Rotating before bounding: an Ising–XXZ model on an open chain of three sites

Each site has a spin ½ with Pauli matrices X, Y, Z, and a string is a product of these. Enclose the lowest eigenvalue E₀ of
  (a) H = 2Z₁Z₂ + 2Z₂Z₃ + X₁X₂ + Y₁Y₂
  (b) H = Z₁Z₂ + Z₂Z₃ + X₁X₂ + Y₁Y₂
  (c) H = 3Z₁Z₂ + 3Z₂Z₃ + X₁X₂ + Y₁Y₂
  (d) H = 3Z₁Z₂ + 3Z₂Z₃ + 2X₁X₂ + 2Y₁Y₂

Bounds, including intermediate ones, are rounded outwards (lower ones down, upper ones up). Percentages come from the rounded numbers as printed.

(a) A sum Σ aP of mutually anticommuting strings squares to Σ a², so it is at least −√(Σ a²). Splitting the terms into such groups,
  Y₁Y₂ + 2Z₂Z₃ ≥ −√(1 + 4) = −√5
  X₁X₂ + 2Z₁Z₂ ≥ −3 (term by term)
and E₀ ≥ −3 − √5 ≥ −5.2361.

A unitary U = exp(iθG/2) keeps the spectrum but changes this bound, so G and θ can be chosen to improve it. A string P that anticommutes with G becomes U†PU = cP + i·sPG, where c = cos θ and s = sin θ. G = Y₁X₂Z₃ with c = 0.96, s = 0.28 sends
  2Z₂Z₃ → 1.92Z₂Z₃ − 0.56Y₁Y₂, X₁X₂ → 0.96X₁X₂ − 0.28Z₁Z₃, Y₁Y₂ → 0.96Y₁Y₂ + 0.28Z₂Z₃
and gives H′ = 2Z₁Z₂ + 2.2Z₂Z₃ + 0.4Y₁Y₂ + 0.96X₁X₂ − 0.28Z₁Z₃.

Grouping again,
  0.96X₁X₂ + 2.2Z₂Z₃ ≥ −2.401
  2Z₁Z₂ ≥ −2
  0.4Y₁Y₂ − 0.28Z₁Z₃ ≥ −0.489
so E₀ ≥ −4.89.

For an upper bound, use the original H and take these blocks side by side (unnormalized, with Z = 1 on ↑):
  2|↑↓⟩ − 5|↓↑⟩ on sites 1 and 2, with ⟨Z₂⟩ = 21/29, ⟨X₁X₂⟩ = ⟨Y₁Y₂⟩ = −20/29, ⟨Z₁Z₂⟩ = −1
  |↓⟩ on site 3, with ⟨Z₃⟩ = −1
A term's mean is the product of its parts' means in the blocks. This gives ⟨H⟩ = 2·(−1) + 2·(21/29)·(−1) − 20/29 − 20/29 = −140/29 ≤ −4.8275.

Hence −4.89 ≤ E₀ ≤ −4.8275, a gap of 1.3% of the trial energy's depth below the spectrum's mean (at 0). Numerically (uncertified) E₀ ≈ −4.8284, so the lower bound has 99% of the slack.

(b) Grouping the terms,
  Y₁Y₂ + Z₂Z₃ ≥ −√(1 + 1) = −√2
  X₁X₂ + Z₁Z₂ ≥ −2 (term by term)
and E₀ ≥ −2 − √2 ≥ −3.4143.

G = Y₁X₂Z₃ with c = 0.6, s = −0.8 sends
  Z₂Z₃ → 0.6Z₂Z₃ + 0.8Y₁Y₂, X₁X₂ → 0.6X₁X₂ + 0.8Z₁Z₃, Y₁Y₂ → 0.6Y₁Y₂ − 0.8Z₂Z₃
and gives H′ = Z₁Z₂ − 0.2Z₂Z₃ + 1.4Y₁Y₂ + 0.6X₁X₂ + 0.8Z₁Z₃.

Grouping again,
  0.6X₁X₂ − 0.2Z₂Z₃ ≥ −0.633
  Z₁Z₂ ≥ −1
  1.4Y₁Y₂ + 0.8Z₁Z₃ ≥ −1.613
so E₀ ≥ −3.246.

For an upper bound, use the original H and take these blocks side by side:
  3|↑↓⟩ − 5|↓↑⟩ on sites 1 and 2, with ⟨Z₂⟩ = 8/17, ⟨X₁X₂⟩ = ⟨Y₁Y₂⟩ = −15/17, ⟨Z₁Z₂⟩ = −1
  |↓⟩ on site 3, with ⟨Z₃⟩ = −1
This gives ⟨H⟩ = −1 + (8/17)·(−1) − 15/17 − 15/17 = −55/17 ≤ −3.2352.

Hence −3.246 ≤ E₀ ≤ −3.2352, a gap of 0.33% of the trial energy's depth below the spectrum's mean (at 0). Numerically E₀ ≈ −3.2361, so the lower bound has 92% of the slack.

(c) Grouping the terms,
  Y₁Y₂ + 3Z₂Z₃ ≥ −√(1 + 9) = −√10
  X₁X₂ + 3Z₁Z₂ ≥ −4 (term by term)
and E₀ ≥ −4 − √10 ≥ −7.1623.

G = Y₁X₂Z₃ with c = 0.96, s = 0.28 sends
  3Z₂Z₃ → 2.88Z₂Z₃ − 0.84Y₁Y₂, X₁X₂ → 0.96X₁X₂ − 0.28Z₁Z₃, Y₁Y₂ → 0.96Y₁Y₂ + 0.28Z₂Z₃
and gives H′ = 3Z₁Z₂ + 3.16Z₂Z₃ + 0.12Y₁Y₂ + 0.96X₁X₂ − 0.28Z₁Z₃.

Grouping again,
  0.96X₁X₂ + 3.16Z₂Z₃ ≥ −3.303
  3Z₁Z₂ ≥ −3
  0.12Y₁Y₂ − 0.28Z₁Z₃ ≥ −0.305
so E₀ ≥ −6.608.

For an upper bound, use the original H and take these blocks side by side:
  |↑↓⟩ − 3|↓↑⟩ on sites 1 and 2, with ⟨Z₂⟩ = 4/5, ⟨X₁X₂⟩ = ⟨Y₁Y₂⟩ = −3/5, ⟨Z₁Z₂⟩ = −1
  |↓⟩ on site 3, with ⟨Z₃⟩ = −1
This gives ⟨H⟩ = 3·(−1) + 3·(4/5)·(−1) − 3/5 − 3/5 = −33/5 = −6.6.

Hence −6.608 ≤ E₀ ≤ −6.6, a gap of 0.12% of the trial energy's depth below the spectrum's mean (at 0). Numerically E₀ ≈ −6.60555, so the upper bound has 69% of the slack.

(d) Grouping the terms,
  2Y₁Y₂ + 3Z₂Z₃ ≥ −√(4 + 9) = −√13
  2X₁X₂ + 3Z₁Z₂ ≥ −5 (term by term)
and E₀ ≥ −5 − √13 ≥ −8.6056.

G = Y₁X₂Z₃ with c = 0.6, s = −0.8 sends
  3Z₂Z₃ → 1.8Z₂Z₃ + 2.4Y₁Y₂, 2X₁X₂ → 1.2X₁X₂ + 1.6Z₁Z₃, 2Y₁Y₂ → 1.2Y₁Y₂ − 1.6Z₂Z₃
and gives H′ = 3Z₁Z₂ + 0.2Z₂Z₃ + 3.6Y₁Y₂ + 1.2X₁X₂ + 1.6Z₁Z₃.

Grouping again,
  1.2X₁X₂ + 0.2Z₂Z₃ ≥ −1.217
  3Z₁Z₂ ≥ −3
  3.6Y₁Y₂ + 1.6Z₁Z₃ ≥ −3.94
so E₀ ≥ −8.157.

For an upper bound, use the original H and take these blocks side by side:
  |↑↓⟩ − 2|↓↑⟩ on sites 1 and 2, with ⟨Z₂⟩ = 3/5, ⟨X₁X₂⟩ = ⟨Y₁Y₂⟩ = −4/5, ⟨Z₁Z₂⟩ = −1
  |↓⟩ on site 3, with ⟨Z₃⟩ = −1
This gives ⟨H⟩ = 3·(−1) + 3·(3/5)·(−1) + 2·(−4/5) + 2·(−4/5) = −8.

Hence −8.157 ≤ E₀ ≤ −8, a gap of 2.0% of the trial energy's depth below the spectrum's mean (at 0). Numerically E₀ ≈ −8.0000, so the lower bound has all of the slack.